Ground-state bootstrap of a soft mode with two components

On the whole of ℝ², with ħ = 1, H = ½(p_x² + p_y²) + V and
  V = −0.25(x² + y²) + 0.1(x² + y²)² + 0.25(x² + y²)³.
Bound the ground energy E₀ on both sides.

Bounds, including derived ones, are rounded outwards (lower ones down, upper ones up). Widths, growth factors and percentages come from the printed numbers, and keep two significant digits.

Expanded, V = 0.25x⁶ + 0.75x⁴y² + 0.75x²y⁴ + 0.25y⁶ + 0.1x⁴ + 0.2x²y² + 0.1y⁴ − 0.25x² − 0.25y². The ground state is invariant under y → −y, x → −x and (x, y) → (y, x). The partial derivatives of V are
  V_x = 1.5x⁵ + 3x³y² + 1.5xy⁴ + 0.4x³ + 0.4xy² − 0.5x
  V_y = 1.5x⁴y + 3x²y³ + 1.5y⁵ + 0.4x²y + 0.4y³ − 0.5y
Stationarity, ⟨[H, O]⟩ = 0, gives
  O = xp_x: ⟨p_x²⟩ = 1.5⟨x⁶⟩ + 3⟨x⁴y²⟩ + 1.5⟨x²y⁴⟩ + 0.4⟨x⁴⟩ + 0.4⟨x²y²⟩ − 0.5⟨x²⟩
So E₀ = ⟨ε⟩, with ε = x⁶ + 3x⁴y² + 3x²y⁴ + y⁶ + 0.3x⁴ + 0.6x²y² + 0.3y⁴ − 0.5x² − 0.5y².

Every state has ⟨O†O⟩ ≥ 0, and the ground state also has ⟨O†[H, O]⟩ ≥ 0, as O cannot lower its energy. For O = ∂_x + W, with a polynomial W, these are ⟨P⟩ ≥ 0 and ⟨N⟩ ≥ 0, where
  P = xV_x + W² − W_x, N = ½V_xx − 2WV_x + 0.5|∇W|², and likewise in the other variables.

From below:
  O = ∂_x + 0.97x + 0.47x³ + 0.47xy²: P₁ = 1.7209x⁶ + 3.4418x⁴y² + 1.7209x²y⁴ + 1.3118x⁴ + 1.3118x²y² − 0.9691x² − 0.47y² − 0.97
  O = ∂_y + 0.97y + 0.47x²y + 0.47y³: P₂ = 1.7209x⁴y² + 3.4418x²y⁴ + 1.7209y⁶ + 1.3118x²y² + 1.3118y⁴ − 0.47x² − 0.9691y² − 0.97
  ε − 0.5P₁ − 0.5P₂ = 0.13955x⁶ + 0.41865x⁴y² + 0.41865x²y⁴ + 0.13955y⁶ − 0.3559x⁴ − 0.7118x²y² − 0.3559y⁴ + 0.21955x² + 0.21955y² + 0.97
This equals 0.958 + Σ vᵀGv, where the positive pivots of G's Gaussian elimination show that it is a sum of squares:
  v = (y², x², 1), G = [0.0065, 0.0061, −0.008025; 0.0061, 0.0065, −0.008025; −0.008025, −0.008025, 0.012], pivots ≈ 0.0065, 7.8×10⁻⁴, 0.0018
  v = (xy², x³, x), G = [0.14065, 0.138975, −0.181; 0.138975, 0.13955, −0.1812; −0.181, −0.1812, 0.2356], pivots ≈ 0.14, 0.0022, 1.9×10⁻⁴
  v = (y³, x²y, y), G = [0.13955, 0.139, −0.1812; 0.139, 0.1407, −0.181; −0.1812, −0.181, 0.2356], pivots ≈ 0.14, 0.0022, 2.0×10⁻⁴
Hence E₀ ≥ 0.958.

From above:
  O = ∂_x + 2.7x: N₃ = −8.1x⁶ − 16.2x⁴y² − 8.1x²y⁴ + 1.59x⁴ + 2.34x²y² + 0.75y⁴ + 3.3x² + 0.2y² + 3.395
  O = ∂_y + 2.7y: N₄ = −8.1x⁴y² − 16.2x²y⁴ − 8.1y⁶ + 0.75x⁴ + 2.34x²y² + 1.59y⁴ + 0.2x² + 3.3y² + 3.395
  −ε − 0.2N₃ − 0.2N₄ = 0.62x⁶ + 1.86x⁴y² + 1.86x²y⁴ + 0.62y⁶ − 0.768x⁴ − 1.536x²y² − 0.768y⁴ − 0.2x² − 0.2y² − 1.358
This equals −1.74 + Σ vᵀGv:
  v = (y², x², 1), G = [0.404, 0.398, −0.379; 0.398, 0.404, −0.379; −0.379, −0.379, 0.382], pivots ≈ 0.40, 0.012, 0.024
  v = (xy², x³, x), G = [0.644, 0.608, −0.583; 0.608, 0.62, −0.586; −0.583, −0.586, 0.558], pivots ≈ 0.64, 0.046, 0.0027
  v = (y³, x²y, y), G = [0.62, 0.608, −0.586; 0.608, 0.644, −0.583; −0.586, −0.583, 0.558], pivots ≈ 0.62, 0.048, 0.0027
Hence E₀ ≤ 1.74.

From above:
  O = ∂_x − 2.9x + 3.2x³ + 3.2xy²: P₅ = 11.74x⁶ + 23.48x⁴y² + 11.74x²y⁴ − 18.16x⁴ − 18.16x²y² − 1.69x² − 3.2y² + 2.9
  O = ∂_x + 2.2x: N₆ = −6.6x⁶ − 13.2x⁴y² − 6.6x²y⁴ + 1.99x⁴ + 2.74x²y² + 0.75y⁴ + 2.8x² + 0.2y² + 2.17
  O = ∂_y − 2.9y + 3.2x²y + 3.2y³: P₇ = 11.74x⁴y² + 23.48x²y⁴ + 11.74y⁶ − 18.16x²y² − 18.16y⁴ − 3.2x² − 1.69y² + 2.9
  O = ∂_y + 2.2y: N₈ = −6.6x⁴y² − 13.2x²y⁴ − 6.6y⁶ + 0.75x⁴ + 2.74x²y² + 1.99y⁴ + 0.2x² + 2.8y² + 2.17
  −ε − 0.052P₅ − 0.25N₆ − 0.052P₇ − 0.25N₈ = 0.03952x⁶ + 0.11856x⁴y² + 0.11856x²y⁴ + 0.03952y⁶ − 0.04068x⁴ − 0.08136x²y² − 0.04068y⁴ + 0.00428x² + 0.00428y² − 1.3866
This equals −1.4 + Σ vᵀGv:
  v = (y², x², 1), G = [0.02332, 0.01232, −0.01286; 0.01232, 0.01532, −0.00986; −0.01286, −0.00986, 0.0134], pivots ≈ 0.023, 0.0088, 0.0052
  v = (x³, x), G = [0.03952, −0.028; −0.028, 0.024], pivots ≈ 0.040, 0.0042
  v = (y³, x²y, y), G = [0.03952, 0.05928, −0.032; 0.05928, 0.11856, −0.053; −0.032, −0.053, 0.03], pivots ≈ 0.040, 0.030, 0.0032
Hence E₀ ≤ 1.4.

Give weight 1 to x and y and weight 3 to each momentum. Both conditions, for all O up to a total weight, and stationarity, for products of two such O, form a semidefinite program in the moments. Its least and greatest ⟨H⟩ bound E₀, and its duals are checked exactly. The width between the bounds is relative to the zero-point energy, E₀ − min V ≈ 1.08.

constraints | free moments | lower | upper | width | seconds
⟨V⟩ with position moments only | 5 | −0.0696 | none | — | 0.02
weight 3, without ⟨O†[H, O]⟩ ≥ 0 | 5 | 0.965 | none | — | 0.03
weight 3 (12 operators) | 7 | 0.965 | 1.369 | 0.37 | 0.05
weight 4 (21 operators) | 12 | 0.987 | 1.0168 | 0.028 | 0.08
weight 5 (33 operators) | 18 | 1.0079 | 1.01016 | 0.0021 | 0.1
weight 6 (51 operators) | 24 | 1.009332 | 1.009395 | 5.8×10⁻⁵ | 0.2
weight 7 (75 operators) | 33 | 1.00937001 | 1.00937007 | 5.6×10⁻⁸ | 0.5

Trial states give E₀ ≤ 1.026 (Hartree product) and E₀ ≤ 1.00937005 (44 oscillator states a variable). The bootstrap's upper bound passes the first at weight 4.

With constraints left out at weight 5, each bound's distance from the opposite end of the best interval, [1.00937001, 1.00937005], grows by the factor in brackets:

restriction | lower | upper
momenta appear in no product | 1.0041 (×3.6) | 1.369 (×460)
no O above weight 3 mixes variables | 0.995 (×9.8) | 1.145 (×170)
⟨O†O⟩ only without momenta | 0.515 (×340) | 1.083 (×93)
⟨O†[H, O]⟩ ≥ 0 only to weight 4, stationarity kept | 1.0079 (×1.0) | 1.0167 (×9.3)
⟨O†O⟩ only to weight 4 | 0.990 (×13) | 1.0155 (×7.8)

The same constraints bound other means. The further columns are uncertified.

mean of | certified at weight 5 | a loose optimum at weight 3, without ⟨O†[H, O]⟩ ≥ 0 | Hartree product state
x² | [0.3215, 0.3231] | 0.3191 | 0.31
x²y² | [0.09075, 0.09164] | 0.10 | 0.099
x⁴ | [0.2726, 0.2749] | 0.3055 | 0.26
p_x² | [0.8184, 0.8200] | 0.78 | 0.83

The loose optimum has ⟨x⁴⟩/⟨x²⟩² = 3.00, while the true ratio is in [2.611, 2.660]. O = x − 0.09x³ − 0.09xy² has zero mean, ⟨O[H, O]⟩ ≤ 0.399 and ⟨O²⟩ ≥ 0.2606, so E₁ − E₀ ≤ 1.532 (diagonalization gives 1.528). A Gaussian with variances 0.29 and 0.29 gives E₀ ≤ 1.0771, above the best upper bound by 6.3% of the zero-point energy.